Bounds on the spread of a π₁ hole in divinyl ketone

Divinyl ketone, C₅H₆O, is the planar all-trans zigzag CH₂–CH–C(O)–CH–CH₂, numbered 1 to 5 in that order, with O6 on C3. Its chain bonds lie in the yz plane at ±30° to +y, with the even atoms towards +z, and all its angles are 120°. Its bonds, and their symmetric copies, are C1–C2 = 1.34, C2–C3 = 1.50, C3–O6 = 1.22 and C–H = 1.09 Å. Ĥ is the Coulomb Hamiltonian of 6 π electrons (38 more are frozen) in 6 orbitals: π₁² π₂² π₃² of Hartree–Fock (RHF) in cc-pVDZ, and the 3 virtual π combinations closest to the STO-3G space. Its rounded integrals define a finite-basis problem, not the continuum one. Energies are in eV, with totals counted from E(RHF) = −267.671 Eh. The Fock levels are π₁ −14.79 (45% on O6), π₂ −10.47 (26% each on C2 and C4), π₃ −10.31 (24% on O6), π₄ 4.38 (28% on C3), π₅ 7.52 (26% each on C1 and C5) and π₆ 10.94 (35% on C3). Percentages are uncertified weights of orbitals on atoms and, below, of vectors in excitations i → a of the RHF determinant (only the largest are listed).

ψ is the lowest of 95 ¹A₁ states (in C₂v). An electron is suddenly removed from π₁. Bound the probability F(t) that the ion is left less than t above ψ, from k Lanczos steps on the normalized hole state. Their diagonal and off-diagonal elements a_k and b_k are fixed by its first 2k energy moments (ψ comes from an untimed, verified diagonalization). Bounds are rounded outwards. Widths are taken from the printed bounds; other table entries, intermediate steps and diagnostics use unrounded values.

The π₁ spin orbital has occupation 0.9738, and its hole spreads over 108 ²B₁ states with mean a₁ = 15.722, against Koopmans' 14.79. The variance, b₁² = 3.444², is 53% π₁ π₃ → π₄, 12% π₃² → π₄ and 7.3% π₃² → π₆. By Cantelli, F(12) ≤ 3.444²/(3.444² + 3.722²) ≈ 0.462 and F(24) ≥ 8.278²/(3.444² + 8.278²) ≈ 0.852.

With a₂ = 23.354 and b₂ = 5.386, the orthonormal polynomials at t = 18 are p₁ = 2.278/3.444 = 0.6614 and p₂ = (−5.354×0.6614 − 3.444)/5.386 = −1.2969. So a line at 18 can hold at most 1/(1 + 0.6614² + 1.2969²) ≈ 0.321. It does so when the Lanczos matrix is extended to 3×3 with the diagonal element 18 − 5.386×0.6614/(−1.2969) ≈ 20.7, which gives the rounded weights 0.6317 at 13.6, 0.3206 at 18 and 0.0477 at 28.2. By the Chebyshev–Markov–Stieltjes inequalities, its weight below t, without and with that line, encloses the true one: F(18) is in [0.631, 0.953]. No gap is needed.

The chain goes on with (a, b) = (28.3, 9.8), (36.6, 11.2), …, and 32 steps take 1 ms. The table bounds F(t), and its last row the most that any cell of a fine partition of the energy axis can hold:
t | k = 1 | k = 2 | k = 4 | k = 8 | k = 16 | k = 32
12 | [0, 0.462] | [0, 0.207] | [0, 0.051] | [0, 0.035] | [0.004, 0.005] | [0.004, 0.005]
14 | [0, 0.800] | [0, 0.768] | [0, 0.762] | [0.005, 0.740] | [0.466, 0.702] | [0.698, 0.699]
15 | [0, 0.958] | [0.040, 0.916] | [0.337, 0.832] | [0.498, 0.796] | [0.696, 0.707] | [0.698, 0.699]
16 | [0.006, 1] | [0.294, 0.933] | [0.559, 0.860] | [0.666, 0.811] | [0.698, 0.787] | [0.785, 0.786]
17 | [0.120, 1] | [0.507, 0.943] | [0.646, 0.890] | [0.714, 0.834] | [0.773, 0.797] | [0.785, 0.786]
18 | [0.304, 1] | [0.631, 0.953] | [0.693, 0.923] | [0.736, 0.873] | [0.783, 0.809] | [0.785, 0.786]
20 | [0.606, 1] | [0.752, 0.973] | [0.765, 0.965] | [0.784, 0.955] | [0.833, 0.921] | [0.897, 0.899]
24 | [0.852, 1] | [0.854, 1] | [0.898, 0.991] | [0.926, 0.979] | [0.954, 0.964] | [0.960, 0.961]
any one line | ≤ 1 | ≤ 0.90 | ≤ 0.79 | ≤ 0.76 | ≤ 0.70 | ≤ 0.70

Diagonalization (uncertified) finds the main lines 0.69 at 13.94 (68% π₁ hole), 0.087 at 15.99 (35% π₃² → π₄), 0.092 at 19.48 (21% π₃² → π₆) and 0.040 at 21.22 (33% π₁ π₂ → π₅). By k = 32, at least 30% of the π₁ hole is provably outside its strongest line.

For each hole, the same bounds on F at a window's two ends bound the weight in it:
hole | occupation | a₁ | b₁ | k | heaviest Ritz line | window | weight in it
π₁ | 0.974 | 15.72 | 3.44 | 32 | 0.694 at 13.94 | 12 to 16 | [0.781, 0.782]
π₂ | 0.965 | 11.11 | 1.63 | 32 | 0.979 at 10.90 | 9 to 13 | [0.979, 0.980]
π₃ | 0.960 | 11.12 | 2.96 | 32 | 0.933 at 10.46 | 8 to 12 | [0.932, 0.933]